Local energies for Rydberg atoms with blockade on two squares that share a corner

The bonds ⟨ij⟩ are 1–2, 1–3, 2–4, 3–4, 4–5, 4–6, 5–7, 6–7. Each atom is 0 or 1 (excited, at energy δ), and bonded atoms are never both excited. Each allowed flip has amplitude −g. Enclose the lowest eigenvalue E₀ for
  (a) g = 2 on sites 1, 4, 7 and 1 elsewhere; δ = 1
  (b) g = 1; δ = −1

Bounds are rounded outwards (lower ones down, upper ones up). Percentages come from the rounded numbers as printed.

(a) No off-diagonal element is positive, so by Perron–Frobenius some ground state is nonnegative and has every symmetry. Up to the site permutations (1 7)(2 5 3 6) and (2 3), the amplitudes (with their weights) are ψ₁ on 0000000 (1), ψ₂ on 1000000 (2), ψ₃ on 0100000 (4), ψ₄ on 0001000 (1), ψ₅ on 1001000 (2), ψ₆ on 1000100 (4), ψ₇ on 1000001 (1), ψ₈ on 0110000 (2), ψ₉ on 0100100 (4), ψ₁₀ on 1001001 (1), ψ₁₁ on 1000110 (2), ψ₁₂ on 0110100 (4), ψ₁₃ on 0110110 (1). The weight w counts the configurations that share an amplitude. H is symmetric for the squared norm Σ wψ², and ⟨H⟩ = Σ wψ(Hψ)/Σ wψ². On the amplitudes, H acts as
  (Hψ)₁ = −4ψ₂ − 4ψ₃ − 2ψ₄
  (Hψ)₂ = −2ψ₁ + ψ₂ − 2ψ₅ − 2ψ₆ − 2ψ₇
  (Hψ)₃ = −ψ₁ + ψ₃ − 2ψ₆ − ψ₈ − 2ψ₉
  (Hψ)₄ = −2ψ₁ + ψ₄ − 4ψ₅
  (Hψ)₅ = −2ψ₂ − 2ψ₄ + 2ψ₅ − 2ψ₁₀
  (Hψ)₆ = −ψ₂ − 2ψ₃ + 2ψ₆ − ψ₁₁
  (Hψ)₇ = −4ψ₂ + 2ψ₇ − 2ψ₁₀
  (Hψ)₈ = −2ψ₃ + 2ψ₈ − 2ψ₁₁ − 2ψ₁₂
  (Hψ)₉ = −2ψ₃ + 2ψ₉ − 2ψ₁₂
  (Hψ)₁₀ = −4ψ₅ − 2ψ₇ + 3ψ₁₀
  (Hψ)₁₁ = −2ψ₆ − 2ψ₈ + 3ψ₁₁
  (Hψ)₁₂ = −ψ₈ − 2ψ₉ + 3ψ₁₂ − ψ₁₃
  (Hψ)₁₃ = −4ψ₁₂ + 4ψ₁₃
The row sums are −10, −7, −5, −5, −4, −2, −4, −4, −2, −3, −1, −1, 0, so E₀ ≥ −10 (Gershgorin).

For any positive ψ, the lowest level is a weighted average of the entry-by-entry ratios Hψ/ψ, as the overlap of ψ with that nonnegative ground state shows. So the least ratio is a lower bound (Barta), while ⟨H⟩ is an upper bound. ψ = (5, 3, 2, 3, 2, 1, 2, 1, 1, 2, 1, 1, 1) gives Hψ = (−26, −17, −8, −15, −12, −6, −12, −6, −4, −6, −1, −1, 0), with ratios of about −5.2, −5.67, −4, −5, −6, −6, −6, −6, −4, −3, −1, −1, 0. The least gives E₀ ≥ −6, and ⟨H⟩ = (−130 − 102 − 64 − 45 − 48 − 24 − 24 − 12 − 16 − 12 − 2 − 4)/(25 + 18 + 16 + 9 + 8 + 4 + 4 + 2 + 4 + 4 + 2 + 4 + 1) = −483/101 ≤ −4.7821.

ψ = (20, 14, 6, 13, 10, 4, 10, 3, 2, 8, 2, 1, 1) gives Hψ = (−106, −74, −29, −67, −50, −20, −52, −12, −10, −36, −8, −5, 0), with ratios of about −5.3, −5.29, −4.83, −5.15, −5, −5, −5.2, −4, −5, −4.5, −4, −5, 0. The least gives E₀ ≥ −53/10 = −5.3, and ⟨H⟩ = (−2120 − 2072 − 696 − 871 − 1000 − 320 − 520 − 72 − 80 − 288 − 32 − 20)/(400 + 392 + 144 + 169 + 200 + 64 + 100 + 18 + 16 + 64 + 8 + 4 + 1) = −8091/1580 ≤ −5.1208.

Hence −5.3 ≤ E₀ ≤ −5.1208, a gap of 3.5% of the trial energy's depth below the best unsymmetrized configuration (at 0). Numerically (uncertified) E₀ ≈ −5.1363, so the lower bound has 91% of the slack.

(b) Now
  (Hψ)₁ = −2ψ₂ − 4ψ₃ − ψ₄
  (Hψ)₂ = −ψ₁ − ψ₂ − ψ₅ − 2ψ₆ − ψ₇
  (Hψ)₃ = −ψ₁ − ψ₃ − ψ₆ − ψ₈ − 2ψ₉
  (Hψ)₄ = −ψ₁ − ψ₄ − 2ψ₅
  (Hψ)₅ = −ψ₂ − ψ₄ − 2ψ₅ − ψ₁₀
  (Hψ)₆ = −ψ₂ − ψ₃ − 2ψ₆ − ψ₁₁
  (Hψ)₇ = −2ψ₂ − 2ψ₇ − ψ₁₀
  (Hψ)₈ = −2ψ₃ − 2ψ₈ − ψ₁₁ − 2ψ₁₂
  (Hψ)₉ = −2ψ₃ − 2ψ₉ − 2ψ₁₂
  (Hψ)₁₀ = −2ψ₅ − ψ₇ − 3ψ₁₀
  (Hψ)₁₁ = −2ψ₆ − ψ₈ − 3ψ₁₁
  (Hψ)₁₂ = −ψ₈ − 2ψ₉ − 3ψ₁₂ − ψ₁₃
  (Hψ)₁₃ = −4ψ₁₂ − 4ψ₁₃
The row sums are −7, −6, −6, −4, −5, −5, −5, −7, −6, −6, −6, −7, −8, so E₀ ≥ −8.

ψ = (2, 1, 2, 1, 1, 1, 1, 3, 2, 1, 2, 3, 4) gives Hψ = (−11, −7, −12, −5, −5, −7, −5, −18, −14, −6, −11, −20, −28), with ratios of about −5.5, −7, −6, −5, −5, −7, −5, −6, −7, −6, −5.5, −6.67, −7. The least gives E₀ ≥ −7, and ⟨H⟩ = (−22 − 14 − 96 − 5 − 10 − 28 − 5 − 108 − 112 − 6 − 44 − 240 − 112)/(4 + 2 + 16 + 1 + 2 + 4 + 1 + 18 + 16 + 1 + 8 + 36 + 16) = −6.416.

ψ = (5, 3, 5, 2, 2, 3, 2, 7, 6, 2, 4, 9, 14) gives Hψ = (−28, −18, −32, −11, −11, −18, −12, −46, −40, −12, −25, −60, −92), with ratios of about −5.6, −6, −6.4, −5.5, −5.5, −6, −6, −6.57, −6.67, −6, −6.25, −6.67, −6.57. The least gives E₀ ≥ −20/3 ≥ −6.6667, and ⟨H⟩ = (−140 − 108 − 640 − 22 − 44 − 216 − 24 − 644 − 960 − 24 − 200 − 2160 − 1288)/(25 + 18 + 100 + 4 + 8 + 36 + 4 + 98 + 144 + 4 + 32 + 324 + 196) = −6470/993 ≤ −6.5156.

Hence −6.6667 ≤ E₀ ≤ −6.5156, a gap of 6.0% of the trial energy's depth below the best unsymmetrized configuration (at −4). Numerically E₀ ≈ −6.5540, so the lower bound has 75% of the slack.